Barta and Temple with polynomials for a linear-plus-quadratic potential in a ball

(a) A particle in the unit ball, with ψ = 0 on the boundary, has H = −∇² + V with V = 4r + 8r² (ħ²/2m = 1). E₀ is its lowest energy with angular momentum ℓ = 1. Enclose E₀.
(b) As in (a), with V = 4r + 20r².

Bounds are rounded outwards (lower ones down, upper ones up), the second level without V is rounded down, and energy variances are rounded up. Gaps and percentages come from the rounded numbers as printed.

(a) Writing ψ = rYf(r), with Y a spherical harmonic, makes f a radial function in 5 dimensions, with ∇²f = f″ + 4f′/r and weight r⁴.

If f > 0 inside, Barta's inequality gives E₀ ≥ inf U, where U = Hf/f.

For f = (1 − r)(1 − 2r/3) = 1 − 5r/3 + 2r²/3, Hf = 20/(3r) − 20/3 + 4r + 4r²/3 − 32r³/3 + 16r⁴/3, and
  r(3 − 2r)(U − 71/3) = 20 − 71r + 178r²/3 + 16r³ − 16r⁴ = (r − 1/2)²[(1 − r)(16 + 16r) + 13/4] + (529/12)(r − 27/46)² ≥ 0
so E₀ ≥ 71/3 > 23.666.

Without V the second level of this sector is j² > 59, with j the second zero of the Bessel function of order 3/2. As
  V = 4r + 8r² ≥ 0
H's second level is E₁ ≥ 59 = ρ. If E₁ ≥ ρ, then (H − E₀)(H − ρ) ≥ 0, so a state of mean energy η < ρ and variance σ² gives Temple's bounds η − σ²/(ρ − η) ≤ E₀ ≤ η.

For f = 1 − r − r²/2 + r³/2, (H − 26)f = 4/r − 21 + 21r + 17r² − 23r³ − 2r⁴ + 4r⁵. Averaging over the normalized measure, ⟨rⁿ⟩ = 5/(n + 5). Then
  ‖f‖² = ⟨1 − 2r + 2r³ − 3r⁴/4 − r⁵/2 + r⁶/4⟩ = 1 − 5/3 + 5/4 − 5/12 − 1/4 + 5/44 = 1/33
  (f, (H − 26)f) = ⟨4/r − 25 + 40r + 17r²/2 − 61r³ + 23r⁴ + 26r⁵ − 29r⁶/2 − 3r⁷ + 2r⁸⟩ = 5 − 25 + 100/3 + 85/14 − 305/8 + 115/9 + 13 − 145/22 − 5/4 + 10/13 = −1019/72072
  ‖(H − 26)f‖² = ⟨16/r² − 168/r + 609 − 746r − 457r² + 1664r³ − 561r⁴ − 1034r⁵ + 629r⁶ + 228r⁷ − 180r⁸ − 16r⁹ + 16r¹⁰⟩ = 80/3 − 210 + 609 − 1865/3 − 2285/7 + 1040 − 935/3 − 517 + 3145/11 + 95 − 900/13 − 40/7 + 16/3 = 607/3003
so η = 26 + (−1019/72072)/(1/33) = 55765/2184 and σ² = (607/3003)/(1/33) − (1019/2184)² < 6.46. Thus E₀ ≥ 55765/2184 − 6.46/(59 − 55765/2184) > 25.340.

So 25.340 ≤ E₀ ≤ 25.534, a gap of 0.96% of the kinetic energy (20.3). Numerically (uncertified) E₀ ≈ 25.4464. On the same scale the lower bounds 23.666 and 25.340 miss it by 8.8% and 0.52%, and the upper by 0.43%.

(b) For f = (1 − r)(1 − 2r/3) = 1 − 5r/3 + 2r²/3, Hf = 20/(3r) − 20/3 + 4r + 40r²/3 − 92r³/3 + 40r⁴/3, and
  r(3 − 2r)(U − 161/6) = 20 − 161r/2 + 197r²/3 + 52r³ − 40r⁴ = (r − 1/2)²[(1 − r)(28 + 40r) + 269/8] + (625/24)(r − 21/50)² ≥ 0
so E₀ ≥ 161/6 > 26.83.

As
  V = 4r + 20r² ≥ 0
H's second level is E₁ ≥ 59 = ρ.

For f = 1 − r − r²/2 + r³/2, (H − 30)f = 4/r − 25 + 25r + 31r² − 37r³ − 8r⁴ + 10r⁵. Averaging over the normalized measure, ⟨rⁿ⟩ = 5/(n + 5). Then
  ‖f‖² = ⟨1 − 2r + 2r³ − 3r⁴/4 − r⁵/2 + r⁶/4⟩ = 1 − 5/3 + 5/4 − 5/12 − 1/4 + 5/44 = 1/33
  (f, (H − 30)f) = ⟨4/r − 29 + 48r + 41r²/2 − 93r³ + 26r⁴ + 52r⁵ − 49r⁶/2 − 9r⁷ + 5r⁸⟩ = 5 − 29 + 40 + 205/14 − 465/8 + 130/9 + 26 − 245/22 − 15/4 + 25/13 = −71/72072
  ‖(H − 30)f‖² = ⟨16/r² − 200/r + 825 − 1002r − 1221r² + 3336r³ − 409r⁴ − 3194r⁵ + 1373r⁶ + 1212r⁷ − 676r⁸ − 160r⁹ + 100r¹⁰⟩ = 80/3 − 250 + 825 − 835 − 6105/7 + 2085 − 2045/9 − 1597 + 6865/11 + 505 − 260 − 400/7 + 100/3 = 404/693
so η = 30 + (−71/72072)/(1/33) = 65449/2184 and σ² = (404/693)/(1/33) − (71/2184)² < 19.3. Thus E₀ ≥ 65449/2184 − 19.3/(59 − 65449/2184) > 29.30.

So 29.30 ≤ E₀ ≤ 29.97, a gap of 3.3% of the kinetic energy (20.6). Numerically (uncertified) E₀ ≈ 29.601. On the same scale the lower bounds 26.83 and 29.30 miss it by 13% and 1.5%, and the upper by 1.8%.